Building Bazley's bound for ¹Σ⁺, ³Σ⁺ and ³Π in two electrons on charges 3/2, 3/2, 1/2 and 3/2 (line, R = 1.5 bohr)

Two electrons move in the continuum around fixed point charges: X(1), X(2), X(3) and X(4) lie on a line in that order, with spacing R, where R = 1.5. In atomic units Ĥ = h₁ + h₂ + 1/r₁₂, with h = −∇²/2 − (3/2)/r_X(1) − (3/2)/r_X(2) − (1/2)/r_X(3) − (3/2)/r_X(4). Energies omit the Coulomb energy among the centres, 2·(3/4)/1.5 + (9/4)/1.5 + (3/4)/3 + (9/4)/3 + (9/4)/4.5 = 4. The point group is C∞v, of whose rotations about the z axis only multiples of 45° are used to sort the states. In each of the sectors ¹Σ⁺ (totally symmetric), ³Σ⁺ and ³Π (transforming like x), the levels are E₀ ≤ E₁ ≤ …, with each multiplet counted once. Which configurations carry the lower bound on E₀?

Bounds are rounded outwards (lower ones down, upper ones up). Gaps and percentages come from the printed numbers.

The states of h below −0.635 are counted by the eigenvalues above 1 of its Birman–Schwinger kernel. Expanding that in 1540 Sturmians, with a bound on the rest, shows that eigenvalue number 26 is at most 0.983, so there are only 25: 9×σ + 5×π + 2×δ + φ. Gaussian orbitals |i⟩ approximate those, and δ + 5×σ + 3×π more, marked °, allow for correlation. Bounds on their residuals prove h ≥ Σ eᵢ|i⟩⟨i| − 0.635(1 − P), where P projects on all 38. These are the main ones used below, with their radius about the centre of charge, their mean inverse distance from each kind of centre (which shows where they sit) and their e:

orbital | √⟨r²⟩ | ⟨1/r_X(1)⟩ | ⟨1/r_X(2)⟩ | ⟨1/r_X(3)⟩ | ⟨1/r_X(4)⟩ | e
1σ | 1.48 | 0.96 | 1.40 | 0.58 | 0.31 | −3.0395
2σ | 2.18 | 0.56 | 0.50 | 0.79 | 1.04 | −2.4057
3σ | 2.24 | 0.95 | 0.79 | 0.54 | 0.73 | −2.1586
1π | 2.18 | 0.48 | 0.61 | 0.48 | 0.32 | −1.5678
4σ | 2.4 | 0.44 | 0.69 | 0.69 | 0.63 | −1.4356
2π | 2.9 | 0.38 | 0.40 | 0.45 | 0.44 | −1.2192
5σ | 3.0 | 0.44 | 0.43 | 0.52 | 0.35 | −1.2064
3π | 3.8 | 0.34 | 0.37 | 0.34 | 0.30 | −0.9097
4π | 4.0 | 0.30 | 0.31 | 0.30 | 0.29 | −0.8271
6π° | 3.2 | 0.46 | 0.73 | 0.48 | 0.30 | −0.4774

Without repulsion a configuration has its bare energy, the sum of its e. A state with an electron outside P is only known to lie above −3.0395 − 0.635 = −3.6745, a ceiling on every bound from these orbitals. Bazley's projection restores part of the repulsion: by Cauchy–Schwarz, 1/r₁₂ is at least the operator that is (Q r₁₂ Q)⁻¹ on a set Q of configurations and 0 elsewhere, so that replacement lowers every level. A bound is set either by an eigenvalue of the matrix inside Q or by something left outside. Q starts from the lowest configuration. Each later step adds the lowest one outside if that holds the bound down, and otherwise the one that gains most at that step. The first few give a certificate: with their bare energies D on a diagonal and a rounded matrix M ≥ Q r₁₂ Q, completing squares in D + M⁻¹ − x leaves as many negative ones as there are eigenvalues below x. That is done with the exact M⁻¹ and shown rounded, without terms under 0.0005, and rounding M and x can leave it a little below the table's row for the same configurations. The conclusions use each table's last row, and not these short certificates.

¹Σ⁺ has 14·15/2 (σ⊗σ) + 8·9/2 (π⊗π) + 3·4/2 (δ⊗δ) + 1·2/2 (φ⊗φ) = 148 configurations. From above, 256 correlated Gaussians give −5.2720, which leaves 0.8070 to recover from bare (1σ)².

added to Q | its bare energy | bound set by | E₀ ≥ | recovered
(1σ)² | −3.0395 − 3.0395 = −6.0790 | 1σ 2σ | −5.4452 | 78.5%
1σ 2σ | −3.0395 − 2.4057 = −5.4452 | Q's matrix | −5.3812 | 86.5%
1σ 4σ | −3.0395 − 1.4356 = −4.4751 | Q's matrix | −5.3672 | 88.2%
2σ 3σ | −2.4057 − 2.1586 = −4.5643 | Q's matrix | −5.3613 | 88.9%
1σ 3σ | −3.0395 − 2.1586 = −5.1981 | Q's matrix | −5.3567 | 89.5%
(3σ)² | −2.1586 − 2.1586 = −4.3172 | Q's matrix | −5.3519 | 90.1%
(2σ)² | −2.4057 − 2.4057 = −4.8114 | Q's matrix | −5.3475 | 90.6%
all 148 |  | Q's matrix | −5.3015 | 96.3%

For the first three, with x = −5.368:

rows of M | rows of M⁻¹, to four decimals | diagonal of D + M⁻¹ − x
1.431  −0.180  −0.336 | 0.7307  0.0650  0.1012 | 0.0197
−0.180  2.559  −0.343 | 0.0650  0.4035  0.0606 | 0.3263
−0.336  −0.343  2.646 | 0.1012  0.0606  0.3986 | 1.2915

The quadratic form is about 1.292(v₃ + 0.078v₁ + 0.047v₂)² + 0.323(v₂ + 0.186v₁)² + 0.0006v₁². Outside Q nothing is below 1σ 3σ at −5.1981, so E₀ ≥ −5.368, against the table's −5.3672.

³Σ⁺ has 14·13/2 (σ⊗σ) + 8·7/2 (π⊗π) + 3·2/2 (δ⊗δ) = 122 configurations. From above, 256 correlated Gaussians give −5.0849, which leaves 0.3603 to recover from bare 1σ 2σ.

added to Q | its bare energy | bound set by | E₀ ≥ | recovered
1σ 2σ | −3.0395 − 2.4057 = −5.4452 | 1σ 3σ | −5.1981 | 68.6%
1σ 3σ | −3.0395 − 2.1586 = −5.1981 | Q's matrix | −5.1093 | 93.2%
2σ 3σ | −2.4057 − 2.1586 = −4.5643 | Q's matrix | −5.0995 | 95.9%
1σ 4σ | −3.0395 − 1.4356 = −4.4751 | Q's matrix | −5.0970 | 96.6%
3σ 4σ | −2.1586 − 1.4356 = −3.5942 | Q's matrix | −5.0955 | 97.1%
1σ 5σ | −3.0395 − 1.2064 = −4.2459 | Q's matrix | −5.0943 | 97.4%
1π 2π | −1.5678 − 1.2192 = −2.7870 | Q's matrix | −5.0938 | 97.5%
all 122 |  | Q's matrix | −5.0890 | 98.9%

For the first three, with x = −5.102:

rows of M | rows of M⁻¹, to four decimals | diagonal of D + M⁻¹ − x
2.95  −0.58  −0.69 | 0.3700  0.0811  0.0644 | 0.0268
−0.58  2.48  0.21 | 0.0811  0.4229  −0.0089 | 0.3268
−0.69  0.21  3.70 | 0.0644  −0.0089  0.2828 | 0.8205

The quadratic form is about 0.820(v₃ + 0.078v₁ − 0.011v₂)² + 0.327(v₂ + 0.250v₁)² + 0.0013v₁². Outside Q nothing is below 1σ 4σ at −4.4751, so E₀ ≥ −5.102, against the table's −5.0995.

³Π has 14·8 (σ⊗π) + 8·3 (π⊗δ) + 3·1 (δ⊗φ) = 139 configurations. From above, 256 correlated Gaussians give −4.1517, which leaves 0.4556 to recover from bare 1σ 1π.

added to Q | its bare energy | bound set by | E₀ ≥ | recovered
1σ 1π | −3.0395 − 1.5678 = −4.6073 | 1σ 2π | −4.2587 | 76.5%
1σ 2π | −3.0395 − 1.2192 = −4.2587 | Q's matrix | −4.1882 | 92.0%
1σ 3π | −3.0395 − 0.9097 = −3.9492 | Q's matrix | −4.1838 | 93.0%
1π 4σ | −1.5678 − 1.4356 = −3.0034 | Q's matrix | −4.1810 | 93.6%
1σ 6π° | −3.0395 − 0.4774 = −3.5169 | Q's matrix | −4.1786 | 94.1%
2σ 2π | −2.4057 − 1.2192 = −3.6249 | Q's matrix | −4.1767 | 94.5%
1σ 4π | −3.0395 − 0.8271 = −3.8666 | Q's matrix | −4.1750 | 94.9%
all 139 |  | Q's matrix | −4.1580 | 98.6%

For the first three, with x = −4.187:

rows of M | rows of M⁻¹, to four decimals | diagonal of D + M⁻¹ − x
2.39  −0.34  0.44 | 0.4325  0.0394  −0.0462 | 0.0122
−0.34  3.18  −0.47 | 0.0394  0.3240  0.0363 | 0.2523
0.44  −0.47  3.72 | −0.0462  0.0363  0.2789 | 0.5167

The quadratic form is about 0.517(v₃ − 0.089v₁ + 0.070v₂)² + 0.250(v₂ + 0.171v₁)² + 0.0008v₁². Outside Q nothing is below 2σ 1π at −3.9735, so E₀ ≥ −4.187, against the table's −4.1838.

Taking out of the full Q every configuration with an orbital of one symmetry lowers the bounds by:

orbitals | ¹Σ⁺ | ³Σ⁺ | ³Π
σ | 0.7775 (to bare (1σ)²) | 0.3562 (to bare 1σ 2σ) | 0.4493 (to bare 1σ 1π)
π | 0.0154 | 0.0012 | 0.4493 (to bare 1σ 1π)
δ | 0.0003 | under 0.0001 | 0.0039
φ | under 0.0001 | unused | under 0.0001

The full bounds took 32 s. In the vector that attains each (uncertified), the slack comes from the projected repulsion and from replacing h by e. Those two parts reach from the unrounded bound up to that vector's own true energy, and so need not add up to the gap to the Gaussians' upper bound. That gap is also given relative to the ionization energy (the ion's ground energy, from a separate trial function, less this level's upper bound: −3.038 + 5.272 = 2.234 for ¹Σ⁺, −3.038 + 5.084 = 2.046 for ³Σ⁺, −3.038 + 4.151 = 1.113 for ³Π).

sector | leading weights | true − projected repulsion | ⟨h₁ + h₂⟩ − bare | gap
¹Σ⁺ | (1σ)² 0.893, 1σ 2σ 0.048, 1σ 3σ 0.030 | 0.7046 − 0.6725 = 0.0321 | 0.0042 | 0.0295 (1.3%)
³Σ⁺ | 1σ 2σ 0.922, 1σ 3σ 0.065, 2σ 3σ 0.0082 | 0.3297 − 0.3285 = 0.0012 | 0.0030 | 0.0041 (0.20%)
³Π | 1σ 1π 0.928, 1σ 2π 0.043, 1σ 3π 0.015 | 0.4141 − 0.4101 = 0.0040 | 0.0035 | 0.0063 (0.57%)